Sums of squares for a spin-½ chain of period two with XIX, XZ and ZZ terms

Each cell n ∈ ℤ has two spins ½, with Pauli matrices (Xₙ, Yₙ, Zₙ) and (X′ₙ, Y′ₙ, Z′ₙ), and

H = Σₙ [−XₙXₙ₊₁ − 2 X′ₙZₙ₊₁ + 1.5 Z′ₙZₙ₊₁ + 0.5 XₙZ′ₙ].

Bound the ground-state energy per cell, e, by writing H as a constant plus squares.

Bounds are rounded outwards (lower ones down, upper ones up), but values after ≈ are rounded to the nearest. Gaps come from the printed numbers, unless stated otherwise.

Term by term, e ≥ −5. Anticommuting terms do better: (−X₁X₂ − 2X′₁Z₂ + 1.5Z′₁Z₂)² = 7.25, which leaves 0.5X₁Z′₁, so e ≥ −√7.25 − 0.5 ≥ −3.193.

A square A†A has a nonnegative mean, and a Pauli string's lies in [−1, 1]. Write ≃ for equality once summed over translates.
A = 6 − 4X′₁Z₂ + 3Z′₁Z₂ + X₂Z′₂ − 2X₂X₃ has A†A = 66 − 48X′₁Z₂ + 36Z′₁Z₂ + 12X₂Z′₂ − 4Z′₂X₃ − 24X₂X₃ ≃ 66 + 12X₁Z′₁ − 48X′₁Z₂ − 4Z′₁X₂ + 36Z′₁Z₂ − 24X₁X₂.
The summand of H is then ≃ (1/24) A†A − 11/4 + (1/6) Z′₁X₂, so e ≥ −11/4 − 1/6 = −35/12 ≈ −2.9167.

Matrix-product states of bond dimension χ give e ≤ −2.715 (χ = 2), −2.721 (χ = 4) and −2.722 (χ = 8 to 32). The best product state found has −2.577, which puts the correlation energy at about 0.145. Gaps to −2.722 below are fractions of that.

A semidefinite program finds the best squares built from all strings, of limited length, in a window of sites (ordered 1, 1′, 2, …), with leftover terms of H bounded by their size:

most factors | most sites spanned | window | strings | e ≥ | gap | time
1 | 1 | 4 | 13 | −3.940 | 840% | 0.02 s
1 | 1 | 12 | 37 | −3.940 | 840% | 0.03 s
2 | 2 | 4 | 40 | −2.907 | 128% | 0.02 s
2 | 2 | 10 | 112 | −2.744 | 15% | 0.3 s
2 | 3 | 6 | 100 | −2.782 | 41% | 0.2 s
3 | 3 | 4 | 112 | −2.898 | 121% | 0.08 s
3 | 3 | 6 | 208 | −2.770 | 33% | 0.9 s
2 | 3 | 10 | 184 | −2.742 | 14% | 3 s
3 | 4 | 6 | 397 | −2.770 | 33% | 3 s

So −2.742 ≤ e ≤ −2.722. The lower bound comes from the row (2, 3, 10), by a separate certificate that is not printed. The row (2, 2, 10) falls from −2.744 to −2.908 when the squares may not use Xₙ anywhere, −2.827 without X′ₙYₙ₊₁, −2.801 without Z′ₙ, −2.794 without Z′ₙYₙ₊₁ and −2.745 without Zₙ. Dropping X′ₙ, Y′ₙXₙ₊₁ or Y′ₙZₙ₊₁ alone widens its unrounded gap by under 1%. Other strings, which it uses no more than these, were not tested.

uncertified mean | best row's optimum | trial state
XₙXₙ₊₁ | 0.360 | 0.302
X′ₙZₙ₊₁ | 0.708 | 0.728
Z′ₙZₙ₊₁ | −0.516 | −0.534
XₙZ′ₙ | −0.383 | −0.327
Z′ₙXₙ₊₁ | −0.835 | −0.826